²⁸Al in the d5/2–s1/2–d3/2 shell model with a contact force, spin 0

²⁸Al is modelled as five protons and seven neutrons outside an inert ¹⁶O core, in the finite basis of the orbits 0d5/2, 1s1/2 and 0d3/2 at ε = 0, 0.9 and 5.1 MeV. They interact only through the contact force −C b³ δ(r₁ − r₂), for oscillator orbitals of length b, with C = 40 MeV for pairs of isospin 0 and 50 MeV for isospin 1. Bound E, the lowest of the 2,533 levels with spin I = 0.

Bounds are rounded outwards (lower ones down, upper ones up). Gaps come from the printed numbers, and each set of other percentages is rounded to sum to 100%, counting any unlisted rest.

Diagonal elements of the interaction V, in MeV:
d5/2–d5/2, J = 0…5: −2.50, −1.09, −0.57, −0.61, −0.24, −0.95
d5/2–s1/2, J = 2, 3: −0.32, −0.79 (T = 0) and −0.60, 0 (T = 1)
d5/2–d3/2, J = 1…4: −2.40, −0.95, −0.50, −0.95 (T = 0) and 0, −0.29, 0, −0.95 (T = 1)
s1/2–s1/2, J = 0, 1: −2.03, −1.63
s1/2–d3/2, J = 1, 2: −0.79, −0.48 (T = 0) and 0, −0.40 (T = 1)
d3/2–d3/2, J = 0…3: −1.67, −0.80, −0.33, −0.80
Between J = 0 pairs in d5/2, s1/2, d3/2, V ≈ [−2.50, −0.86, −2.04; −0.86, −2.03, −0.70; −2.04, −0.70, −1.67].

Average over all determinants of protons (d5/2)⁵, neutrons (d5/2)⁶ (s1/2)¹. Pair counts times means of the unrounded V, isospin 0 then 1, are 17.5·(−0.8572) + 37.5·(−0.5000) for d5/2–d5/2 and 2.5·(−0.5953) + 8.5·(−0.2480) for d5/2–s1/2. With Σε = 0.9, this centroid, taken without regard to spin, is −36.45.

H is the sum over 66 pairs of V + (ε₁ + ε₂)/11, whose lowest eigenvalues, with their (J, T), are at least −4.337 (0, 1), −3.390 (1, 0), −1.569 (2, 1) and −1.382 (0, 1). So E ≥ 66·(−4.337) ≥ −286.25. By Yang's bound one pair state holds at most 12·14/(2·24) = 7/2 pairs, so filling the multiplets gives E ≥ (21/2)·(−4.337) + (21/2)·(−3.390) + 45·(−1.569) ≥ −151.74.

Minimizing ⟨H⟩ over two-body density matrices that obey necessary conditions gives a lower bound. Coupled to good angular momentum, the matrix has 63 entries, with ⟨I²⟩ = 0 and ⟨T²⟩ ≥ 2. D, Q and G require ⟨O†O⟩ ≥ 0 for O = aa, a†a† and a†a, and T1 and T2 require ⟨O†O + OO†⟩ ≥ 0 for a†a†a† and a†a†a, in blocks labelled by the rank and isospin of O. Where a row's optimum clearly violates a block not yet imposed, one is named. The last row gives up isospin averaging, to fix exactly Z = 5 valence protons.
conditions | blocks, largest size | E ≥ | gap | violated eigenvalue | time
D | 10, 5 | −195.09 | 4485% | G(1, 0): −11 | 30 ms
DQ | 20, 5 | −182.65 | 4125% | G(1, 0): −5.0 | 50 ms
DG | 22, 8 | −48.20 | 240% | Q(3, 0): −0.21 | 0.1 s
DQG | 32, 8 | −47.36 | 215% | T2(5/2, 1/2): −0.16 | 0.1 s
+T1 | 45, 22 | −46.18 | 181% | T2(5/2, 1/2): −0.084 | 0.2 s
+T2 | 60, 66 | −43.94 | 116% | – | 1 s
+sharp Z | 64, 130 | −43.55 | 105% | – | 20 s
From above, diagonalization (69,784 states, 18 s) gives −39.91. So −43.55 ≤ E ≤ −39.91 MeV, with the lower bound from the +sharp Z row, whose own certificate isn't printed. Gaps to that upper bound are shares of 3.46 MeV, the trial state's gain below the centroid.

In the trial state, the DQG certificate's squares make up its gap of 7.45 MeV (G 54%, T² 35%, Q 6%, D 5%). Of its 12 G blocks, these matter most. Listed, from unrounded values, are the lowest eigenvalue at the DQ optimum, the MeV lost if the block is dropped, its squares' value in the trial state, and the main transitions in its leading square (where that is well determined).
block | eigenvalue | loss | value | transitions
(1, 0) | −5.00 | 14 | 0.26 | –
(1, 1) | −2.48 | 5.0 | 2.11 | 48% d3/2→d5/2, 22% d5/2→d5/2, 13% s1/2→s1/2
(3, 0) | −4.47 | 4.2 | 0.25 | 51% d3/2→d5/2, 25% d5/2→d5/2, 21% d3/2→d3/2
(2, 0) | −4.73 | 2.0 | 0.34 | 55% d3/2→s1/2, 20% s1/2→d5/2, 12% d5/2→s1/2
(2, 1) | −1.24 | 0.49 | 0.46 | 53% d3/2→d5/2, 18% d3/2→s1/2, 16% s1/2→d5/2
(4, 0) | −2.47 | 0.27 | 0.16 | 82% d3/2→d5/2, 18% d5/2→d3/2
(3, 1) | −1.16 | 0.033 | 0.38 | 27% d5/2→d5/2, 26% d3/2→d5/2, 20% d3/2→d3/2

The orbits' occupations (uncertified), and the number of pairs in the fullest J = 0 isotriplet:
optimum | d5/2 | s1/2 | d3/2 | pairs
DQ | 6.00 | 2.00 | 4.00 | 41.50
DQG | 8.36 | 2.31 | 1.32 | 3.26
+T1 | 8.56 | 2.39 | 1.05 | 3.38
+T2 | 8.88 | 2.42 | 0.70 | 3.23
diagonalization | 8.61 | 2.87 | 0.52 | 3.02

With ⟨H⟩ ≤ −39.91 added, the last rung proves that the lowest state has, on average, 6.36 to 10.58 nucleons in d5/2, 0.10 to 4.00 in s1/2 and 0.02 to 2.55 in d3/2. So d5/2 holds at least 0.42 fewer than the 11 of simple filling.